Ising network of seven spins with a uniform cavity mode

With Pauli matrices X, Y, Z, and no cut-off on the quanta, whose energy is the unit,
H = h + a†a + gV(a + a†), g = 0.3,
h = X₁ + X₂ + X₃ + X₄ + X₅ + X₆ + X₇ + 0.5(Z₁Z₂ + Z₂Z₃ + Z₂Z₄ + Z₂Z₅ + Z₂Z₆ + Z₂Z₇ + Z₄Z₅),
V = Z₁ + Z₂ + Z₃ + Z₄ + Z₅ + Z₆ + Z₇.
Enclose the lowest energy E.

Bounds are rounded outwards (lower ones down, upper ones up). Gaps come from the printed numbers.

h has the lowest level −7.412. With |A|² = A†A, dropping |a + gV|² leaves h − 0.09V² ≥ −8.112, where
V² = 7 + 2(Z₁Z₂ + Z₁Z₃ + Z₁Z₄ + Z₁Z₅ + Z₁Z₆ + Z₁Z₇ + Z₂Z₃ + Z₂Z₄ + Z₂Z₅ + Z₂Z₆ + Z₂Z₇ + Z₃Z₄ + Z₃Z₅ + Z₃Z₆ + Z₃Z₇ + Z₄Z₅ + Z₄Z₆ + Z₄Z₇ + Z₅Z₆ + Z₅Z₇ + Z₆Z₇).
The bound ignores the commutators
C = [h, V] = −2i(Y₁ + Y₂ + Y₃ + Y₄ + Y₅ + Y₆ + Y₇),
D = [V, C] = −4(X₁ + X₂ + X₃ + X₄ + X₅ + X₆ + X₇),
C†C = 28 + 8(Y₁Y₂ + Y₁Y₃ + Y₁Y₄ + Y₁Y₅ + Y₁Y₆ + Y₁Y₇ + Y₂Y₃ + Y₂Y₄ + Y₂Y₅ + Y₂Y₆ + Y₂Y₇ + Y₃Y₄ + Y₃Y₅ + Y₃Y₆ + Y₃Y₇ + Y₄Y₅ + Y₄Y₆ + Y₄Y₇ + Y₅Y₆ + Y₅Y₇ + Y₆Y₇).

Eigenstates have ⟨[H, Va]⟩ = ⟨(C − V)a − gV²⟩ = 0. Adding cg times this and its adjoint turns the square into |a + g(1 − c)V − gcC|², and leaves h − g²[(1 + c²)V² − c(1 − c)D + c²C†C]. Its lowest level, a lower bound on E for any c, is at least −7.944 at c = 0.1, −7.901 at 0.15, −7.886 at 0.2, −7.900 at 0.25 and −7.943 at 0.3 (near the best of eleven values tried, 50 ms in all). For c = 0.2 the operator is
h − 0.0936V² + 0.0144D − 0.0036C†C = −0.756 + 0.9424(X₁ + X₂ + X₃ + X₄ + X₅ + X₆ + X₇) − 0.0288(Y₁Y₂ + Y₁Y₃ + Y₁Y₄ + Y₁Y₅ + Y₁Y₆ + Y₁Y₇ + Y₂Y₃ + Y₂Y₄ + Y₂Y₅ + Y₂Y₆ + Y₂Y₇ + Y₃Y₄ + Y₃Y₅ + Y₃Y₆ + Y₃Y₇ + Y₄Y₅ + Y₄Y₆ + Y₄Y₇ + Y₅Y₆ + Y₅Y₇ + Y₆Y₇) + 0.3128(Z₁Z₂ + Z₂Z₃ + Z₂Z₄ + Z₂Z₅ + Z₂Z₆ + Z₂Z₇ + Z₄Z₅) − 0.1872(Z₁Z₃ + Z₁Z₄ + Z₁Z₅ + Z₁Z₆ + Z₁Z₇ + Z₃Z₄ + Z₃Z₅ + Z₃Z₆ + Z₃Z₇ + Z₄Z₆ + Z₄Z₇ + Z₅Z₆ + Z₅Z₇ + Z₆Z₇).

The adiabatic bound works with the coordinate q = (a + a†)/2 instead. The zero-point energy of an oscillator of frequency κ gives a†a ≥ (1 − κ²)q² − (1 − κ)/2, and what is left can be minimized at each q. The lowest level of h + 0.6qV is concave in q, so it lies above its chords, and its slope is at most 4.2 in size. At q = 0, ±0.4, …, ±2.8 it is at least −7.412, −7.621, −8.149, −8.874, −9.729, −10.677, −11.695, −12.769. With κ = 0.25 the worst piece is −6.699 − 1.8125q + 0.9375q² − 0.375, at q ≈ 0.967, so E ≥ −7.951. A finer and wider grid gives −7.932 at κ = 0.25, and a coherent state at q = 0.8 gives E ≤ −7.508.

Ritz gives −7.609 with 1 quantum, −7.679 with 2, −7.7212 with 4 and −7.726928 with 8. From below, E ≥ x if every 128×128 pivot Fₙ = h + n − x − (n + 1)g²VFₙ₊₁⁻¹V is positive, where a completed square shows Fₙ ≥ n/2 for large n. With that and Ritz at 28 quanta, E is in [−7.7269471, −7.7269470] (0.5 s). Relative to the shift from h's level (≈ 0.315) the gaps are 122% (square), 50% (commutator) and 65% (adiabatic).

uncertified means | h | V² | D | C†C
lowest level at c = 0 | −7.20 | 10.16 | 24.88 | 24.89
at c = 0.2 | −7.16 | 10.53 | 24.17 | 25.50
Ritz state, with ⟨a†a⟩ ≈ 0.40 | −7.04 | 9.79 | 23.71 | 34.11

As g varies, with the lower bounds on the left:
g | square | commutator (c) | adiabatic (κ) | E | coherent state
0.075 | −7.447 | −7.432 (0.2) | −7.437 (0.95) | [−7.425, −7.424] | −7.411
0.15 | −7.556 | −7.498 (0.2) | −7.505 (0.82) | [−7.466, −7.465] | −7.411
0.225 | −7.760 | −7.629 (0.2) | −7.646 (0.6) | [−7.549, −7.548] | −7.411
0.3 | −8.112 | −7.886 (0.2) | −7.932 (0.25) | [−7.727, −7.726] | −7.508
0.45 | −9.868 | −9.621 (0.15) | −9.829 (0.05) | [−9.418, −9.417] | −9.339
0.6 | −15.321 | −15.229 (0.05) | −15.569 (0) | [−15.098, −15.097] | −15.067